Ising model on the pyrochlore lattice, with J₁, J₂, J₃, J₄ and J₆

The infinite pyrochlore lattice has sites (0,0,0), (1,1,0), (1,0,1), (0,1,1), repeated with periods (2,2,0), (2,0,2) and (0,2,2), with metric R² = x² + y² + z². Each site has a spin σ = ±1, and H = Σ J σᵢσⱼ, counting each pair once, with couplings labelled by symmetry class.

class | R² | example | pairs per site
1 | 2 | (0,0,0) to (1,1,0) | 3
2 | 6 | (0,0,0) to (2,−1,1) | 6
3 | 8 | (0,0,0) to (−2,2,0), no site at its midpoint | 3
4 | 10 | (0,0,0) to (−3,1,0) | 6
6 | 16 | (0,0,0) to (4,0,0) | 3

Bound the ground-state energy per site, E₀, for (J₁, J₂, J₃, J₄, J₆) = (10, 8, −2, −9, −4), (−1, −1, −1, 1, 1), (4, 1, −1, 1, 1) and (10, 2, 2, −1, −1).

With spatial averages C = ⟨σᵢσⱼ⟩, the energy per site is E = 3J₁C₁ + 6J₂C₂ + 3J₃C₃ + 6J₄C₄ + 3J₆C₆. An inequality that holds in every state of a small cluster can be averaged over all the cluster's symmetry images. That makes it a linear constraint on these moments in any configuration, periodic or not. Below, a, b, c, … are the values on a cluster's sites, in order, and brackets give the classes of their pairs. Each step adds a constraint that the last optimum violates, and minimizes E again. The steps were picked from a wider search, with the final certificate known.

For (10, 8, −2, −9, −4), E = 30C₁ + 48C₂ − 6C₃ − 54C₄ − 12C₆. Term by term, E ≥ −150 at the moments (C₁, C₂, C₃, C₄, C₆) = (−1, −1, 1, 1, 1).
On the triangle a (0,0,0), b (−3,1,0), c (0,1,1) [ac in class 1; ab, bc in 4], ⟨(a−b+c)²⟩ = 3 + 2C₁ − 4C₄ ≥ 1, as the sum is odd, so L₁ = 1 + C₁ − 2C₄ ≥ 0. It was −2 at the last optimum; now linear programming gives E ≥ −96 at (−1, −1, 1, 0, 1).
On the equilateral triangle a (2,2,0), b (1,0,1), c (3,1,2) [all pairs in class 2], (a+b+c)² ≥ 1 gives L₂ = 1 + 3C₂ ≥ 0. It was −2; now E ≥ −64 at (−1, −1/3, 1, 0, 1).
On (0,0,0), (4,0,0), (1,1,0) [ac in 1; bc in 4; ab in 6], (a−b+c)² ≥ 1 gives L₃ = 1 + C₁ − C₄ − C₆ ≥ 0. It was −1; now E ≥ −58 at (1, −1/3, 1, 1, 1).
On (4,0,0), (2,2,0), (1,0,1) [bc in 2; ab in 3; ac in 4], (b+c−a)² ≥ 1 gives L₄ = 1 + C₂ − C₃ − C₄ ≥ 0. It was −4/3; now E ≥ −50 at (−1, −1/3, 2/3, 0, 0).
The certificate is E + 50 = 18L₁ + 14L₂ + 12L₃ + 6L₄, in which no term is negative. From above, a search of periodic cells suggests σ = −1 only where z ≡ 0 mod 3 (12-site cell). Per cell 16 of 36, 48 of 72, 16 of 36, 16 of 72 and 8 of 36 pairs are antiparallel, and the moments are (1/9, −1/3, 1/9, 5/9, 5/9), so E₀ = −50.
Relative to the ordering energy (a uniformly random configuration’s energy minus this one’s), 50, the gap went 200%, 92%, 28%, 16%, 0, and dropping one constraint reopens it to 72% (L₁), 56% (L₂), 24% (L₃) or 16% (L₄). The simpler choice of σ = −1 only where y ≡ 0, 3 mod 4 (8-site cell) has moments (1/3, −1/3, −1/3, 1/3, 1), so the certificate's nonzero terms are L₁ = 2/3 and L₄ = 2/3, and it lies 18·(2/3) + 6·(2/3) = 16 above the lower bound.

For (−1, −1, −1, 1, 1), E = −3C₁ − 6C₂ − 3C₃ + 6C₄ + 3C₆. With L₁ to L₄, E ≥ −21 at (1, 1, 1, −1, −1).
On (3,−1,0), (0,0,0), (1,0,1) [bc in 1; ac in 2; ab in 4], (a+b−c)² ≥ 1 gives L₅ = 1 − C₁ − C₂ + C₄ ≥ 0. It was −2; now E ≥ −15 at (−1, 1, 1, −1, −1).
On (0,0,0), (4,0,0), (2,−1,1) [ac, bc in 2; ab in 6], (a+b−c)² ≥ 1 gives L₆ = 1 − 2C₂ + C₆ ≥ 0. It was −2; now E ≥ −12 at (0, 0, 1, −1, −1).
On (3,−1,0), (0,0,0), (1,1,0) [bc in 1; ac in 3; ab in 4], (a+b−c)² ≥ 1 gives L₇ = 1 − C₁ − C₃ + C₄ ≥ 0. It was −1; now E ≥ −9 at (0, 0, 0, −1, −1).
On the sites of L₁, (a+b+c)² ≥ 1 gives L₈ = 1 + C₁ + 2C₄ ≥ 0. It was −1; now E ≥ −8 at (1/3, 0, 0, −2/3, −1).
On the sites of L₃, (a+b+c)² ≥ 1 gives L₉ = 1 + C₁ + C₄ + C₆ ≥ 0. It was −1/3; now E ≥ −39/5 at (1/5, 1/5, 1/5, −3/5, −3/5).
On a (3,−1,0), b (4,0,0), c (1,1,0), d (2,2,0), e (1,0,1) [ab, cd, ce in 1; ae, de in 2; ac, bd in 3; ad, bc, be in 4], ⟨(b+c+e−a−d)²⟩ = 5 − 2C₁ − 4C₂ − 4C₃ + 6C₄ ≥ 1, so L₁₀ = 2 − C₁ − 2C₂ − 2C₃ + 3C₄ ≥ 0. It was −4/5; now E ≥ −15/2 at (1/2, 0, 0, −1/2, −1).
The certificate is E + 15/2 = (3/2)L₅ + (3/4)L₆ + (3/2)L₁₀ + (9/4)(1 + C₆). Take σ = −1 only where x + y − z ≡ 0, 6 mod 8 (8-site cell). Per cell 6 of 24, 24 of 48, 12 of 24, 36 of 48 and 24 of 24 pairs are antiparallel, which matches the optimum, so E₀ = −15/2.
Relative to the ordering energy, 15/2, the gap went 180%, 100%, 60%, 20%, 6.7%, 4.0%, 0, and dropping one constraint reopens it to 20% (L₅), 20% (L₆) or 4.0% (L₁₀). For general couplings the multipliers are (6J₃ + 6J₄ − 3J₁)/2 on L₅, (−3J₁ − 12J₂ − 6J₃ − 18J₄)/4 on L₆, −3J₁ − 3J₃ − 6J₄ on L₇, (3J₁ + 6J₄)/2 on L₁₀ and (3J₁ + 12J₂ + 6J₃ + 18J₄ + 12J₆)/4 on (1 + C₆). Varying J₄ alone, the proof holds for 1/2 ≤ J₄ ≤ 1. Below 1/2 the structure is beaten by σ = +1 everywhere, with moments (1, 1, 1, 1, 1).

For (4, 1, −1, 1, 1), E = 12C₁ + 6C₂ − 3C₃ + 6C₄ + 3C₆. With L₁ to L₁₀, E ≥ −16 at (−1, −1/3, 2/3, 0, 0).
On (0,0,0), (1,1,0), (1,0,1) [all pairs in class 1], (a+b+c)² ≥ 1 gives L₁₁ = 1 + 3C₁ ≥ 0. It was −2; now E ≥ −12 at (−1/3, −1/3, 1, −1/3, −1/3).
On a (3,−1,0), b (0,0,0), c (4,0,0), d (2,−1,1), e (1,0,1), add these lines, whose means follow the arrows:
  ac + ad + be + de → 4C₁
  ae + bd + cd → 3C₂
  ab + ce → 2C₄
  bc → C₆
Over 2⁵ states the least sum is −2, so L₁₂ = 2 + 4C₁ + 3C₂ + 2C₄ + C₆ ≥ 0. It was −4/3; now E ≥ −100/11 at (−1/3, 1/33, 1, −1/11, −19/33).
On the sites of L₄, (a−b+c)² ≥ 1 gives L₁₃ = 1 − C₂ − C₃ + C₄ ≥ 0. It was −4/33; now E ≥ −9 at (−1/3, 0, 1, 0, −2/3).
On the sites of L₁₀, ⟨(c+d+e−a−b)²⟩ = 5 + 6C₁ − 4C₃ − 6C₄ ≥ 1, so L₁₄ = 2 + 3C₁ − 2C₃ − 3C₄ ≥ 0. It was −1; now E ≥ −60/7 at (−1/7, −1/7, 1, −1/7, −5/7).
On a (2,1,−1), b (1,2,−1), c (0,0,0), d (4,0,0), e (1,1,0), f (2,2,0), g (2,−1,1), k (1,0,1), l (0,1,1), m (4,1,1), o (1,−1,2), p (2,0,2), add:
  4(ce + ck + cl + ek + el + kl) + 2(ab + ae + af + be + bf + ef + gk + go + gp + ko + kp + op) → 48C₁
  2(ac + ak + bc + bl + cg + co + eg + ep + fk + fl + lo + lp) → 24C₂
  −3(am + df + dp + gm) → −12C₃
  6(cd + lm) → 12C₆
  2(bk + eo) − (al + cf + cp + gl) → 0, in a further class 3′, with R² = 8
Over 2¹² states the least sum is −24, so L₁₅ = 2 + 4C₁ + 2C₂ − C₃ + C₆ ≥ 0. It was −4/7; now E ≥ −8 at (−1/3, −1/3, 1, −1/3, 1).
The certificate is E + 8 = 2L₁₂ + 2L₁₃ + L₁₅. Take σ = −1 only where y ≡ 1 mod 2 (4-site cell). Per cell 8 of 12, 16 of 24, 0 of 12, 16 of 24 and 0 of 12 pairs are antiparallel, which matches the optimum, so E₀ = −8.
Relative to the ordering energy, 8, the gap went 100%, 50%, 14%, 13%, 7.1%, 0, and dropping one constraint reopens it to 10% (L₁₂) or 7.1% (L₁₅). Dropping just L₁₃ costs nothing.

For (10, 2, 2, −1, −1), E = 30C₁ + 12C₂ + 6C₃ − 6C₄ − 3C₆. With L₁ to L₁₅, E ≥ −23 at (−1/3, −1/3, −1, 1/3, 1/3).
On (0,0,0), (−2,2,0), (−2,0,2) [all pairs in class 3], (a+b+c)² ≥ 1 gives L₁₆ = 1 + 3C₃ ≥ 0. It was −2; now E ≥ −19 at (−1/3, −1/3, −1/3, 1/3, 1/3).
On a (1,1,0), b (2,2,0), c (1,0,1), d (0,1,1), e (2,0,2) [ab, ac, ad, cd, ce in 1; ae, bc, bd, de in 2; be in 3], ⟨(a+b+c+d+e)²⟩ = 5 + 10C₁ + 8C₂ + 2C₃ ≥ 1, so L₁₇ = 2 + 5C₁ + 4C₂ + C₃ ≥ 0. It was −4/3; now E ≥ −15 at (−1/3, 0, −1/3, 1/3, 1/3).
On a (3,0,−1), b (2,1,−1), c (3,−1,0), d (0,0,0), e (4,0,0), f (1,1,0), g (2,2,0), k (3,3,0), l (2,−1,1), m (1,0,1), o (0,1,1), p (4,1,1), r (3,2,1), s (2,3,1), t (2,0,2), u (3,1,2), v (3,0,3), w (2,1,3), add:
  5(df + dm + fm + gk + gr + kr + tu + tv + uv) + 4(ac + ae + ce) + 2(bf + bg + lm + lt + pr + pu) + do + fo + gs + ks + mo + rs + tw + uw + vw − (ab + cl + ep) → 75C₁
  2(bd + bk + bm + br + dl + fl + gp + kp + lu + lv + pt + pv) − 2(af + ag + al + ap + bc + be + cm + cp + ct + el + er + eu + fs + go + mw + ot + rw + su) → −12C₂
  −2(am + ar + cf + cu + eg + et) → −12C₃
  −(bt + bu + fp + gl + lr + mp) − 2(ad + ak + cd + cv + ek + ev + fw + gw + ms + or + ou + st) − 4(at + au + cg + cr + ef + em) → −54C₄
  −2(bw + ls + op) − 4(av + ck + de) → −18C₆
  2(ao + as + co + cw + es + ew) − 2(ds + dw + ko + kw + ov + sv) → 0, in a further class 5, with R² = 14
  aw + cs + eo − (bv + dp + kl) → 0, in a further class 7, with R² = 18
Over 2¹⁸ states the least sum is −33, so L₁₈ = 11 + 25C₁ − 4C₂ − 4C₃ − 18C₄ − 6C₆ ≥ 0. It was −4; now E ≥ −14 at (−1/3, 0, −1/3, 0, 2/3).
On a (4,0,0), b (1,1,0), c (2,2,0), d (1,0,1), e (3,2,1), f (2,0,2), g (3,1,2) [bc, bd, ce, df, eg, fg in 1; ae, ag, be, bf, cd, cg, dg, ef in 2; ac, af, bg, cf, de in 3; ab, ad in 4], ⟨(a+b+c+d+e+f+g)²⟩ = 7 + 12C₁ + 16C₂ + 10C₃ + 4C₄ ≥ 1, so L₁₉ = 3 + 6C₁ + 8C₂ + 5C₃ + 2C₄ ≥ 0. It was −2/3; now E ≥ −13 at (−1/3, −1/15, −1/15, −1/15, 11/15).
The certificate is E + 13 = 2L₁₁ + (1/2)L₁₇ + (1/2)L₁₈ + (3/2)L₁₉. Take σ = −1 only at (0,2,−2), (1,3,−2), (2,1,−1), (0,0,0), (2,2,0), (−1,3,0), (0,1,1), (−1,2,1), (2,3,1), (2,0,2), (3,1,2), (−1,0,3), (1,2,3), (0,3,3), (1,1,4), (1,0,5), with periods (0,4,0), (4,0,4), (4,0,−4) (32-site cell). Per cell 64 of 96, 96 of 192, 64 of 96, 64 of 192 and 64 of 96 pairs are antiparallel, and the moments are (−1/3, 0, −1/3, 1/3, −1/3), so E₀ = −13.
Relative to the ordering energy, 13, the gap went 77%, 46%, 15%, 7.7%, 0, and dropping one constraint reopens it to 12% (L₁₁), 2.6% (L₁₇), 15% (L₁₈) or 7.7% (L₁₉). The simpler choice of σ = −1 only at (0,0,0), (1,5,0), (1,0,1), (3,2,1), (2,3,1), (0,5,1), (0,2,2), (1,3,2), with periods (2,0,2), (2,4,−2), (−2,4,2) (16-site cell) has moments (−1/3, 0, −1/3, 1/3, −1), so the certificate's nonzero term is L₁₈ = 4, and it lies (1/2)·4 = 2 above the lower bound.

The searches whose results were kept took 1 s.